Local energies for Rydberg atoms with blockade on a sawtooth ring of four triangles

The bonds ⟨ij⟩ are 1–2, 1–3, 1–7, 1–8, 2–3, 3–4, 3–5, 4–5, 5–6, 5–7, 6–7, 7–8. Each atom is 0 or 1 (excited, at energy δ), and bonded atoms are never both excited. Each allowed flip has amplitude −g. Enclose the lowest eigenvalue E₀ for
  (a) g = 3; δ = 4 on sites 1, 3, 5, 7 and 0 elsewhere
  (b) g = 1; δ = −1

Bounds are rounded outwards (lower ones down, upper ones up). Percentages come from the rounded numbers as printed.

(a) No off-diagonal element is positive, so by Perron–Frobenius some ground state is nonnegative and has every symmetry. Up to the site permutations (1 3 5 7)(2 4 6 8) and (1 3)(4 8)(5 7), the amplitudes (with their weights) are ψ₁ on 00000000 (1), ψ₂ on 10000000 (4), ψ₃ on 01000000 (4), ψ₄ on 10010000 (8), ψ₅ on 10001000 (2), ψ₆ on 01010000 (4), ψ₇ on 01000100 (2), ψ₈ on 10010100 (4), ψ₉ on 01010100 (4), ψ₁₀ on 01010101 (1). The weight w counts the configurations that share an amplitude. H is symmetric for the squared norm Σ wψ², and ⟨H⟩ = Σ wψ(Hψ)/Σ wψ². On the amplitudes, H acts as
  (Hψ)₁ = −12ψ₂ − 12ψ₃
  (Hψ)₂ = −3ψ₁ + 4ψ₂ − 6ψ₄ − 3ψ₅
  (Hψ)₃ = −3ψ₁ − 6ψ₄ − 6ψ₆ − 3ψ₇
  (Hψ)₄ = −3ψ₂ − 3ψ₃ + 4ψ₄ − 3ψ₈
  (Hψ)₅ = −6ψ₂ + 8ψ₅
  (Hψ)₆ = −6ψ₃ − 3ψ₈ − 6ψ₉
  (Hψ)₇ = −6ψ₃ − 6ψ₉
  (Hψ)₈ = −6ψ₄ − 3ψ₆ + 4ψ₈
  (Hψ)₉ = −6ψ₆ − 3ψ₇ − 3ψ₁₀
  (Hψ)₁₀ = −12ψ₉
The row sums are −24, −8, −18, −5, 2, −15, −12, −5, −12, −12, so E₀ ≥ −24 (Gershgorin).

For any positive ψ, the lowest level is a weighted average of the entry-by-entry ratios Hψ/ψ, as the overlap of ψ with that nonnegative ground state shows. So the least ratio is a lower bound (Barta), while ⟨H⟩ is an upper bound. ψ = (6, 2, 5, 2, 1, 5, 4, 2, 4, 4) gives Hψ = (−84, −25, −72, −19, −4, −60, −54, −19, −54, −48), with ratios −14, −12.5, −14.4, −9.5, −4, −12, −13.5, −9.5, −13.5, −12. The least gives E₀ ≥ −72/5 = −14.4, and ⟨H⟩ = (−504 − 200 − 1440 − 304 − 8 − 1200 − 432 − 152 − 864 − 192)/(36 + 16 + 100 + 32 + 2 + 100 + 32 + 16 + 64 + 16) = −2648/207 ≤ −12.7922.

ψ = (20, 6, 16, 5, 2, 14, 13, 5, 12, 11) gives Hψ = (−264, −72, −213, −61, −20, −183, −168, −52, −156, −144), with ratios of about −13.2, −12, −13.31, −12.2, −10, −13.07, −12.92, −10.4, −13, −13.09. The least gives E₀ ≥ −213/16 = −13.3125, and ⟨H⟩ = (−5280 − 1728 − 13632 − 2440 − 80 − 10248 − 4368 − 1040 − 7488 − 1584)/(400 + 144 + 1024 + 200 + 8 + 784 + 338 + 100 + 576 + 121) ≤ −12.9602.

Hence −13.3125 ≤ E₀ ≤ −12.9602, a gap of 2.7% of the trial energy's depth below the best unsymmetrized configuration (at 0). Numerically (uncertified) E₀ ≈ −12.9835, so the lower bound has 93% of the slack.

(b) Now
  (Hψ)₁ = −4ψ₂ − 4ψ₃
  (Hψ)₂ = −ψ₁ − ψ₂ − 2ψ₄ − ψ₅
  (Hψ)₃ = −ψ₁ − ψ₃ − 2ψ₄ − 2ψ₆ − ψ₇
  (Hψ)₄ = −ψ₂ − ψ₃ − 2ψ₄ − ψ₈
  (Hψ)₅ = −2ψ₂ − 2ψ₅
  (Hψ)₆ = −2ψ₃ − 2ψ₆ − ψ₈ − 2ψ₉
  (Hψ)₇ = −2ψ₃ − 2ψ₇ − 2ψ₉
  (Hψ)₈ = −2ψ₄ − ψ₆ − 3ψ₈
  (Hψ)₉ = −2ψ₆ − ψ₇ − 3ψ₉ − ψ₁₀
  (Hψ)₁₀ = −4ψ₉ − 4ψ₁₀
The row sums are −8, −5, −7, −5, −4, −7, −6, −6, −7, −8, so E₀ ≥ −8.

ψ = (2, 1, 2, 1, 1, 3, 2, 2, 3, 4) gives Hψ = (−12, −6, −14, −7, −4, −18, −14, −11, −21, −28), with ratios −6, −6, −7, −7, −4, −6, −7, −5.5, −7, −7. The least gives E₀ ≥ −7, and ⟨H⟩ = (−24 − 24 − 112 − 56 − 8 − 216 − 56 − 88 − 252 − 112)/(4 + 4 + 16 + 8 + 2 + 36 + 8 + 16 + 36 + 16) = −474/73 ≤ −6.4931.

ψ = (7, 3, 8, 4, 2, 10, 9, 5, 13, 19) gives Hψ = (−44, −20, −52, −24, −10, −67, −60, −33, −87, −128), with ratios of about −6.29, −6.67, −6.5, −6, −5, −6.7, −6.67, −6.6, −6.69, −6.74. The least gives E₀ ≥ −128/19 ≥ −6.7369, and ⟨H⟩ = (−308 − 240 − 1664 − 768 − 40 − 2680 − 1080 − 660 − 4524 − 2432)/(49 + 36 + 256 + 128 + 8 + 400 + 162 + 100 + 676 + 361) = −3599/544 ≤ −6.6158.

Hence −6.7369 ≤ E₀ ≤ −6.6158, a gap of 4.6% of the trial energy's depth below the best unsymmetrized configuration (at −4). Numerically E₀ ≈ −6.6339, so the lower bound has 85% of the slack.